Is there a gap in a qubit chain with the moves 0011 ↔ 1001 and 0101 ↔ 1100?

Each site of an infinite chain has the states |0⟩, |1⟩, and H = Σhᵢ, where hᵢ acts on 4 consecutive sites as P₁ + P₂ + P₃, with orthogonal projectors on
P₁: |0011⟩ − 2|1001⟩
P₂: 2|0101⟩ − 3|1100⟩
P₃: the span of |0110⟩, |1111⟩
Bound Δ, the infimum of the positive spectrum over all finite defects and domain walls between zero-energy states.

All bounds are rounded outwards (lower ones down, upper ones up). The percentage width comes from the printed bounds, as does the percentage after “at least”, which is rounded down.

The moves conserve the count N(1). Up to period 3, the repeating pattern on which no term acts is 0.

Upper bounds. H maps a finite defect in such patterns only to other shapes and positions of it, and any positive level among these is at least Δ. A search of hundreds of defects for low levels gave these examples:
- …000 11 000…, …000 101 000… and …000 1001 000… form a closed class, which stays in place. On it 65H = [[123,−30,−26], [−30,20,0], [−26,0,52]]. Here the lowest level is at most 0.1636, a root of 65x³ − 195x² + 128x − 16.
- …000 111 000… belongs to a closed class of 13 shapes, which stays in place. Here the lowest level is at most 0.1358.
- …000 1111 000… reaches 103 shapes. Keeping 3, 10, 40, 103 of them, always adding the narrowest neighbour (widths up to 6, 7, 9, 14), and minimizing ⟨H²⟩/⟨H⟩, which ignores zero modes, gives Δ ≤ 1.29, 0.833, 0.113, 0.113.

On 5 sites, h₁+h₂ splits the strings on which it acts into connected classes:
00011 01001 (and 2 more with this spectrum): [[1,−2], [−2,4]]/5, eigenvalues 0, 1
00101 01100: [[4,−6], [−6,22]]/13, characteristic polynomial 13x² − 26x + 4, eigenvalues (13 − 3√13)/13, (13 + 3√13)/13
00110 10010: [[6,−2], [−2,4]]/5, characteristic polynomial 5x² − 10x + 4, eigenvalues (5 − √5)/5, (5 + √5)/5
00111 01011 10011 11001: [[13,0,−26,0], [0,20,0,−30], [−26,0,65,−26], [0,−30,−26,97]]/65, characteristic polynomial x(x − 1)(325x² − 650x + 93), eigenvalues 0, (65 − 2√754)/65, 1, (65 + 2√754)/65
01101 (and 3 more with this spectrum): 1
11111: 2

On 7 sites, h₁+h₂+h₃+h₄ has these lowest classes:
0000111 0001011 0010011 0011001 1000011 1001001: [[13,0,−26,0,0,0], [0,20,0,−30,0,0], [−26,0,65,−26,0,0], [0,−30,−26,175,0,−26], [0,0,0,0,13,−26], [0,0,0,−26,−26,104]]/65, characteristic polynomial 8125x⁶ − 48750x⁵ + 94700x⁴ − 69450x³ + 15887x² − 1104x + 16, eigenvalues 0.0195, 0.0881, 0.220, 1.08, …
0001111 0010111 0100111 0101011 0110011 0111001 1100011 1101001: [[78,0,−26,0,0,0,0,0], [0,20,0,0,−30,0,0,0], [−26,0,65,0,−26,0,0,0], [0,0,0,40,0,−30,−30,0], [0,−30,−26,0,175,−26,0,0], [0,0,0,−30,−26,97,0,0], [0,0,0,−30,0,0,58,−26], [0,0,0,0,0,0,−26,52]]/65, eigenvalues 0.0855, 0.210, 0.629, 0.657, …
0011011 1000111 1001011 1010011 1011001: [[78,0,−26,0,0], [0,13,0,−26,0], [−26,0,72,0,−30], [0,−26,0,65,−26], [0,0,−30,−26,162]]/65, characteristic polynomial 1625x⁵ − 9750x⁴ + 20065x³ − 17060x² + 5196x − 112, eigenvalues 0.0233, 0.671, 1.08, 1.50, …

Lower bounds. Let εₘ be the least nonzero level of m consecutive terms with open ends. Terms more than 3 apart commute, so their products are ≥ 0, and ‖h‖ ≤ 1. Squaring the block and adding its translates, as Knabe did, then gives Δ ≥ (mεₘ − 3²)/(m − 3), which no length below makes positive. More flexibly, a semidefinite program makes Σᵢⱼhᵢhⱼ/(m − |i − j|) − γΣhᵢ/m + Y⊗1 − 1⊗Y ≥ 0 on the block, where Y acts on the excited states of m − 1 terms, within each class of strings that they connect. Over all translates Y cancels and only distant products are missing, so H² ≥ γH and Δ ≥ γ.
m | largest matrix | εₘ ≥ | in the class of | unknowns in Y | γ | seconds
4 | 9 | 0.0195 | 0000111 | 79 | fails (≈ −0.77) | 0.09
5 | 19 | 0.0195 | 00000111 | 265 | fails (≈ −0.29) | 0.2
6 | 43 | 0.0195 | 000000111 | 918 | fails (≈ −0.031) | 0.8
7 | 83 | 0.0193 | 0100000111 | 3632 | 0.0941 | 13
8 | 154 | 0.0129 | 00000011111 | – | not run | 0.2
9 | 299 | 0.0132 | 000000111111 | – | not run | 0.4

What mattered at m = 7. Each version of that inequality is limited by a worst block state (uncertified), whose products at distance 0, 1, … add up to about the best γ, in units of its energy. With Y = 0 it has 12.6, 12.6, ≈0, 58.8, ≈0, ≈0, 16.0% of its energy on successive terms, whereas Y forces equal shares.
version | % of its energy in the leading parts of h | products by distance | γ
Y = 0 | P₂: 59, P₃: 25, P₁: 16 | 1.000, 0.294, −0.634, −1.325, ≈0, ≈0, ≈0 | none
no products beyond distance 3 | P₁: 61, P₃: 24, P₂: 15 | 1.000, −0.086, −0.586, −0.585 | none
full | P₁: 59, P₃: 35, P₂: 6 | 1.0000, −0.0041, −0.8180, −0.2012, 0.0150, 0.1007, 0.0019 | 0.0941

So 0.0941 ≤ Δ ≤ 0.113, a width of 17% of the upper bound. The level ε₉ ≤ 0.0133, with 1, 21, 13, 3, 19, 36, ≈0, ≈0, 7% of its energy on successive terms, lies at least 85% below Δ: the ends put it inside the bulk gap.